The ground-state spin of Fe₆Cu₃ as a ring of 3 diamonds

Sites 1, 4, 7 are Cu²⁺ (s = 1/2); sites 2, 3, 5, 6, 8, 9 are Fe³⁺ (s = 5/2). H = Σ J Sᵢ·Sⱼ over 15 bonds (model values, cm⁻¹):
J = 50 on 2–3, 5–6, 8–9
J = 40 on 1–2, 1–3, 1–8, 1–9, 2–4, 3–4, 4–5, 4–6, 5–7, 6–7, 7–8, 7–9
Without diagonalizing, which total spin from 1/2 to 33/2 has the least energy E(S)? M is the total Sᶻ.

Bounds are rounded outwards (lower ones down, upper ones up). Differences and the percentage come from the printed bounds.

Lieb–Mattis fails on the loop 1–2–3–1, with its 3 antiferromagnetic bonds. A best collinear state turns 2, 5, 8 down and frustrates 1–3, 1–9, 3–4, 4–6, 6–7, 7–9, for an energy −1537.5 + 2×300 = −937.5 and |M| = 3/2. Others tie with it at |M| = 1/2.

S(A) sums the spins on the sites A, and a ⊗ b → c gives the sizes of two spins and of their sum. In a coupled state Sᵢ acts as gᵢS(A) (projection theorem), with g = 1 at first. Joining A to B adds the energy K times the product S(A)·S(B), where K = Σ J gᵢgⱼ over the bonds between them:
  S₈ with S₉, 5/2 ⊗ 5/2 → 0: product (0 − 8.75 − 8.75)/2 = −8.75, K = 50, energy −437.5.
  S₅ with S₆, 5/2 ⊗ 5/2 → 1: product (2 − 8.75 − 8.75)/2 = −7.75, K = 50, energy −387.5; g scales by 1/2 and 1/2.
  S(5,6) with S₇, 1 ⊗ 1/2 → 1/2: product (0.75 − 2 − 0.75)/2 = −1, K = 2×40×(1/2) = 40, energy −40; g scales by (2 − 1)/0.75 = 4/3 and −1/3.
  S₂ with S₃, 5/2 ⊗ 5/2 → 1: product (2 − 8.75 − 8.75)/2 = −7.75, K = 50, energy −387.5; g scales by 1/2 and 1/2.
  S₁ with S(2,3), 1/2 ⊗ 1 → 1/2: product (0.75 − 0.75 − 2)/2 = −1, K = 2×40×(1/2) = 40, energy −40; g scales by (0.75 − 1)/0.75 = −1/3 and 4/3.
  S(1,2,3) with S(5,6,7), 1/2 ⊗ 1/2 → 1: product (2 − 0.75 − 0.75)/2 = 0.25, K = 0, energy 0; g scales by 1/2 and 1/2.
  S(1,2,3,5,6,7) with S₄, 1 ⊗ 1/2 → 1/2: product (0.75 − 2 − 0.75)/2 = −1, K = 4×40×(1/3) = 160/3, energy −160/3.
So min E ≤ −437.5 − 2×387.5 − 2×40 − 160/3 = −8075/6, with S = 1/2 carried by S(1…7). A matrix-product state certifies E(1/2) ≤ −1347.7. Any sector with a lower bound above that is out.

Split H − 75M into solvable pieces, whose minima add up to a lower bound. M′ is a piece's own M:
  15 S₁·S(2,3,8,9) is least at 1/2 ⊗ 10 → 19/2: 15×(−5.5) = −82.5; likewise S₄·S(2,3,5,6) and S₇·S(5,6,8,9)
  12.5 S(1,2,3)² − 37.5M′ is least at spin 1/2: 12.5×0.75 − 37.5×(1/2) = −9.375; likewise S(1,8,9)², S(2,3,4)², S(4,5,6)², S(5,6,7)² and S(7,8,9)²
Bonds in several pieces get their full J: 25 + 15 = 40 on 1–2; 2×25 = 50 on 2–3 (and bonds equivalent by symmetry). The pieces' fields total 2×37.5 = 75 on every site. Subtract the squares' s(s+1) terms, 1368.75. The sum is −3×82.5 − 6×9.375 − 1368.75 = −1672.5, so at M = S, E(S) ≥ −1672.5 + 75S. That reaches −1347.7 at S ≈ 4.33, and excludes S ≥ 9/2.

A moment bound minimizes ⟨H⟩ requiring only ⟨O†O⟩ ≥ 0 for spin polynomials O of a given degree (at degree 3, scalars and vectors on connected sites), and that S² acts as S(S+1) in the moments used. Optimality adds two facts about a sector's lowest state: ⟨[H, Sᵢ·Sⱼ×Sₖ]⟩ = 0, and ⟨[O, [H, O]]⟩ ≥ 0 for O = Σ c Sᵢ·Sⱼ. Certified bounds on E(S) (costs are for S = 1/2), with a dash where one wasn't run:
S | multiplets | degree 1 (5 moments, <0.1 s) ≥ | degree 2 (41, <0.1 s) ≥ | + optimality (41, 0.2 s) ≥ | + degree 3 (117, 0.3 s) ≥ | trial ≤
1/2 | 1642 | −1452.6 | −1364.4 | −1363.9 | −1356.9 | −1347.7
3/2 | 3056 | −1455.4 | −1340.5 | −1340.0 | −1338.3 | −1338.0
5/2 | 4074 | −1440.2 | −1298.0 | – | – | –
7/2 | 4608 | −1408.2 | −1238.5 | – | – | –
The spins not listed are already excluded.

Degree 1 removes none; degree 2 removes S = 3/2, 5/2 and 7/2. E(1/2) is enclosed to 9.2 cm⁻¹ (0.68% of 1347.7). So the ground state has S = 1/2. The lowest level of another spin lies between −1338.3 + 1347.7 = 9.4 and −1338 + 1356.9 = 18.9 cm⁻¹ higher.

Uncertified, symmetrized ⟨Sᵢ·Sⱼ⟩ at S = 1/2 in the last relaxation (trial state in brackets), for one bond of each symmetry class: −0.28 (−0.28) on 1–2, −8.15 (−8.08) on 2–3.